Consistent marginals for a spin-½ chain with XZ and X terms

Each site n ∈ ℤ has a spin ½, with Pauli matrices Xₙ, Yₙ, Zₙ, and

H = Σₙ [−XₙZₙ₊₁ − 0.5 Xₙ].

Bound the ground-state energy per site, e, by requiring a cluster's density matrix to look translation invariant.

Gaps and percentages come from the printed, rounded numbers, unless stated otherwise.

On sites 1, 2, 3, sharing each term equally among its copies gives

K = −(1/2) (X₁Z₂ + X₂Z₃) − (1/6) (X₁ + X₂ + X₃),

whose translates add up to H. The lowest of the 8 levels of K is −(2 + √19)/6 ≈ −1.05982. So e ≥ −1.0599 (bounds are verified and rounded outwards). Averaged over translations, the true state has the same reduced density matrix (marginal) on sites 1, 2 and on 2, 3, and minimizing ⟨K⟩ under that condition raises the bound to −0.9635. To see what matters, each row below requires one more operator to have the same mean on all its copies in the cluster. Each was picked for its gain and simplicity, from up to 13 tried at that step.

operator | copies' means in the previous optimal density matrix | e ≥ | part of the full gain so far
Xₙ | 1.00, 0.61, 0.61 | −1 | 62%
Zₙ | 0.00, 0.44, 0.67 | −0.9639 | 99.6%

The multipliers of these conditions add terms that cancel between translates. Rounded, they give the certificate

K′ = −0.5 X₁Z₂ − 0.5 X₂Z₃ + 0.11 X₁ − 0.6 X₂ − 0.01 X₃ − 0.28 Z₂ + 0.28 Z₃.

The lowest of the 8 levels of K′ is −0.9667. So e ≥ −0.9667. The last row's −0.9639 uses the multipliers before rounding, and the full −0.9635 uses all the conditions, in separate certificates.

On sites 1…4, equal shares give −1.0410, and equal marginals on 1, 2, 3 and on 2, 3, 4 give −0.9527.

operator | copies' means in the previous optimal density matrix | e ≥ | part of the full gain so far | lost if only this row is dropped (from unrounded values)
Zₙ | 0.00, 0.82, 0.32, 0.86 | −0.9822 | 67% | 21%
Xₙ | 0.74, 0.69, 0.61, 0.66 | −0.9716 | 79% | 12%
XₙZₙ₊₁ | 0.70, 0.51, 0.70 | −0.9572 | 95% | 19%
XₙXₙ₊₁ | 0.399, 0.406, 0.432 | −0.9534 | 99% | 4%

Rounded, the multipliers of these conditions give

K″ = −0.22 X₁Z₂ − 0.5 X₂Z₃ − 0.28 X₃Z₄ + 0.1 X₁ + 0.02 X₂ − 0.41 X₃ − 0.21 X₄ − 0.01 Z₁ − 0.16 Z₂ − 0.04 Z₃ + 0.21 Z₄ − 0.04 X₁X₂ − 0.2 X₂X₃ + 0.24 X₃X₄.

The lowest of the 16 levels of K″ is −0.953603. So e ≥ −0.9537. The last row's −0.9534 uses the multipliers before rounding, and the full −0.9527 uses all the conditions, in separate certificates.

Matrix-product states of bond dimension χ give e ≤ −0.94709 (χ = 2) and −0.947447 (χ = 4 to 32). The best product state found has −0.880086, so the correlation energy is about 0.067361. The table's three lower bounds impose no condition, equal means for the terms of H, and equal marginals. The gap from the third to −0.947447 is given relative to the correlation energy.

cluster | states | no condition | terms of H | marginals | gap | time
1, 2 | 4 | −1.281 | −1.119 | −1.119 | 255% | 0.01 s
1, 2, 3 | 8 | −1.0599 | −1 | −0.9635 | 24% | 0.01 s
1…4 | 16 | −1.0410 | −0.978 | −0.9527 | 7.8% | 0.01 s
1…5 | 32 | −1.012 | −0.968 | −0.94832 | 1.3% | 0.02 s
1…6 | 64 | −1.002 | −0.963 | −0.94790 | 0.67% | 0.07 s
1…7 | 128 | −0.992 | −0.959 | −0.947512 | 0.096% | 3 s

Hence −0.947512 ≤ e ≤ −0.947447. The lower bound comes from the marginals on sites 1…7, by a separate certificate that is not printed. On sites 1…7, operators outside H close 99% of the gap left at −0.959.

uncertified mean | optimum on 3 spins | on 7 | trial state
XₙZₙ₊₁ | 0.617 | 0.585 | 0.585
Xₙ | 0.694 | 0.725 | 0.726
Zₙ | 0.555 | 0.564 | 0.564

The optimum has entropy under 0.01 bits on sites 1, 2, 3 but 0.31 on 1, 2, a drop that no translation-invariant state can have. On 1…7 the drop is 0.061 bits.

With coefficient g on O = Xₙ, equal marginals within sites 1…6 and freshly optimized trial states with χ ≤ 16 give:

g | e ≥ | e ≤ | product state | gap | ⟨O⟩ at the optimum | in the trial state
−0.25 | −0.7780 | −0.7756 | −0.6840 | 2.6% | 0.625 | 0.642
−0.5 | −0.94790 | −0.947447 | −0.880086 | 0.67% | 0.723 | 0.726
−0.75 | −1.13638 | −1.13626 | −1.08578 | 0.24% | 0.781 | 0.782
−1 | −1.337332 | −1.337302 | −1.299038 | 0.078% | 0.824 | 0.824
−1.5 | −1.765123 | −1.765119 | −1.742497 | 0.018% | 0.882 | 0.882